A local energy with a node for a cosh-type well on the line

(a) A particle on the line has H = −d²/dx² + V with V = cosh²x − 2 sech²x (ħ²/2m = 1). E₀ < E₁ < … are its levels among even states. Bound the excited level E₁.
(b) As in (a), with V = cosh²x − 4 sech²x.
(c) As in (a), with V = cosh²x − 16 sech²x.

Bounds are rounded outwards (lower ones down, upper ones up). Gaps and percentages come from the rounded numbers as printed.

(a) Put y = sech²x ∈ (0, 1], so that y′ = −2y tanh x, tanh²x = 1 − y and V = 1/y − 2y.

Let ξ = P exp(−∫W dx) have one node in x > 0. States that vanish at ξ's node form a subspace of codimension one, on which Barta's argument works on each side, so E₁ ≥ inf U with U = Hξ/ξ = V + W′ − W² + (2WP′ − P″)/P. W is chosen to cancel the pole, and primes mean d/dx.

Take P = y − 3/4 and W = (1/2) tanh x. Then
  2WP′ − P″ = 8y² − 6y = 8y(y − 3/4)
  V + W′ − W² = 1/y − 1/4 − 5y/4
  U = 1/y − 1/4 + 27y/4
  y(U − 19/4) = 1 − 5y + 27y²/4 = (25/4)(y − 2/5)² + y²/2 ≥ 0
so E₁ ≥ 19/4 = 4.75.

Take P = y − 3/4 and W = (2 − 2y) tanh x. Then
  2WP′ − P″ = −12y + 22y² − 8y³ = (16y − 8y²)(y − 3/4)
  V + W′ − W² = 1/y − 4 + 16y − 18y² + 4y³
  U = 1/y − 4 + 32y − 26y² + 4y³
  y(U − 31/5) = 1 − 51y/5 + 32y² − 26y³ + 4y⁴ = (y − 1/5)²[(1 − y)(102/5 − 4y) + 1631/2400] + (2401/2400)(y − 97/245)² ≥ 0
so E₁ ≥ 31/5 = 6.2.

Upper bound. The eigenvalues of H on any two-dimensional subspace, its Ritz values, lie above E₀ and E₁ in turn. Take φ = sech²x and the orthogonal χ = (y − 4/5)φ. Matrix elements are taken as (g, Hh) = ∫(g′h′ + Vgh). Averaging over the normalized φ², ⟨yⁿ⁺¹⟩/⟨yⁿ⟩ = 2(n + 2)/(2n + 5), so ⟨1/y⟩ = 3/2, ⟨y⟩ = 4/5, ⟨y²⟩ = 24/35 and ⟨y³⟩ = 64/105. Then
  (φ, Hφ) = ⟨1/y + 4 − 6y⟩ = 3/2 + 4 − 24/5 = 7/10
  (φ, Hχ) = ⟨−4/(5y) − 11/5 + 64y/5 − 10y²⟩ = −6/5 − 11/5 + 256/25 − 48/7 = −3/175
  (χ, Hχ) = ⟨16/(25y) + 24/25 − 391y/25 + 32y² − 18y³⟩ = 24/25 + 24/25 − 1564/125 + 768/35 − 384/35 = 332/875
  ‖χ‖² = ⟨16/25 − 8y/5 + y²⟩ = 16/25 − 32/25 + 24/35 = 8/175
The Ritz values solve (E − 7/10)(E − 83/10) = 9/1400, so E₀ ≤ 9/2 − √((19/5)² + 9/1400) = 9/2 − √11326/28 < 0.70 and E₁ ≤ 9/2 + √((19/5)² + 9/1400) = 9/2 + √11326/28 < 8.31.

So 6.20 ≤ E₁ ≤ 8.31, a gap of 31% of the spacing E₁ − E₀ (6.80). Numerically (uncertified) E₁ ≈ 7.433. On the same scale the lower bounds 4.75 and 6.20 miss it by 39% and 18%, and the upper by 13%.

(b) Put y = sech²x ∈ (0, 1], so that y′ = −2y tanh x, tanh²x = 1 − y and V = 1/y − 4y.

Take P = y − 4/5 and W = tanh x. Then
  2WP′ − P″ = 10y² − 8y = 10y(y − 4/5)
  V + W′ − W² = 1/y − 1 − 2y
  U = 1/y − 1 + 8y
  y(U − 23/5) = 1 − 28y/5 + 8y² = 8(y − 7/20)² + 1/50 ≥ 0
so E₁ ≥ 23/5 = 4.6.

Upper bound. Take φ = sech²x and the orthogonal χ = (y − 4/5)φ. Averaging over the normalized φ², ⟨yⁿ⁺¹⟩/⟨yⁿ⟩ = 2(n + 2)/(2n + 5), so ⟨1/y⟩ = 3/2, ⟨y⟩ = 4/5, ⟨y²⟩ = 24/35 and ⟨y³⟩ = 64/105. Then
  (φ, Hφ) = ⟨1/y + 4 − 8y⟩ = 3/2 + 4 − 32/5 = −9/10
  (φ, Hχ) = ⟨−4/(5y) − 11/5 + 72y/5 − 12y²⟩ = −6/5 − 11/5 + 288/25 − 288/35 = −19/175
  (χ, Hχ) = ⟨16/(25y) + 24/25 − 423y/25 + 176y²/5 − 20y³⟩ = 24/25 + 24/25 − 1692/125 + 4224/175 − 256/21 = 124/375
  ‖χ‖² = ⟨16/25 − 8y/5 + y²⟩ = 16/25 − 32/25 + 24/35 = 8/175
The Ritz values solve (E + 9/10)(E − 217/30) = 361/1400, so E₀ ≤ 19/6 − √((61/15)² + 361/1400) < −0.93 and E₁ ≤ 19/6 + √((61/15)² + 361/1400) < 7.27.

So 4.60 ≤ E₁ ≤ 7.27, a gap of 36% of the spacing E₁ − E₀ (7.52). Numerically (uncertified) E₁ ≈ 6.540. On the same scale the lower bound misses it by 26%, and the upper by 9.7%.

(c) Put y = sech²x ∈ (0, 1], so that y′ = −2y tanh x, tanh²x = 1 − y and V = 1/y − 16y.

Take P = y − 17/20 and W = (11/6) tanh x. Then
  2WP′ − P″ = 40y²/3 − 34y/3 = (40y/3)(y − 17/20)
  V + W′ − W² = 1/y − 121/36 − 389y/36
  U = 1/y − 121/36 + 91y/36
  y(U + 1/4) = 1 − 28y/9 + 91y²/36 = (91/36)(y − 8/13)² + 5/117 ≥ 0
so E₁ ≥ −1/4 = −0.25.

Upper bound. Take φ = (sech x)^(5/2) and the orthogonal χ = (y − 5/6)φ. Averaging over the normalized φ², ⟨yⁿ⁺¹⟩/⟨yⁿ⟩ = (2n + 5)/(2(n + 3)), so ⟨1/y⟩ = 4/3, ⟨y⟩ = 5/6, ⟨y²⟩ = 35/48 and ⟨y³⟩ = 21/32. Then
  (φ, Hφ) = ⟨1/y + 25/4 − 89y/4⟩ = 4/3 + 25/4 − 445/24 = −263/24
  (φ, Hχ) = ⟨−5/(6y) − 101/24 + 715y/24 − 109y²/4⟩ = −10/9 − 101/24 + 3575/144 − 3815/192 = −209/576
  (χ, Hχ) = ⟨25/(36y) + 385/144 − 4781y/144 + 197y²/3 − 145y³/4⟩ = 25/27 + 385/144 − 23905/864 + 6895/144 − 3045/128 = 85/3456
  ‖χ‖² = ⟨25/36 − 5y/3 + y²⟩ = 25/36 − 25/18 + 35/48 = 5/144
The Ritz values solve (E + 263/24)(E − 17/24) = 43681/11520, so E₀ ≤ −41/8 − √((35/6)² + 43681/11520) < −11.27 and E₁ ≤ −41/8 + √((35/6)² + 43681/11520) < 1.03.

So −0.25 ≤ E₁ ≤ 1.03, a gap of 11% of the spacing E₁ − E₀ (12.1). Numerically (uncertified) E₁ ≈ 0.844. On the same scale the lower bound misses it by 9.0%, and the upper by 1.5%.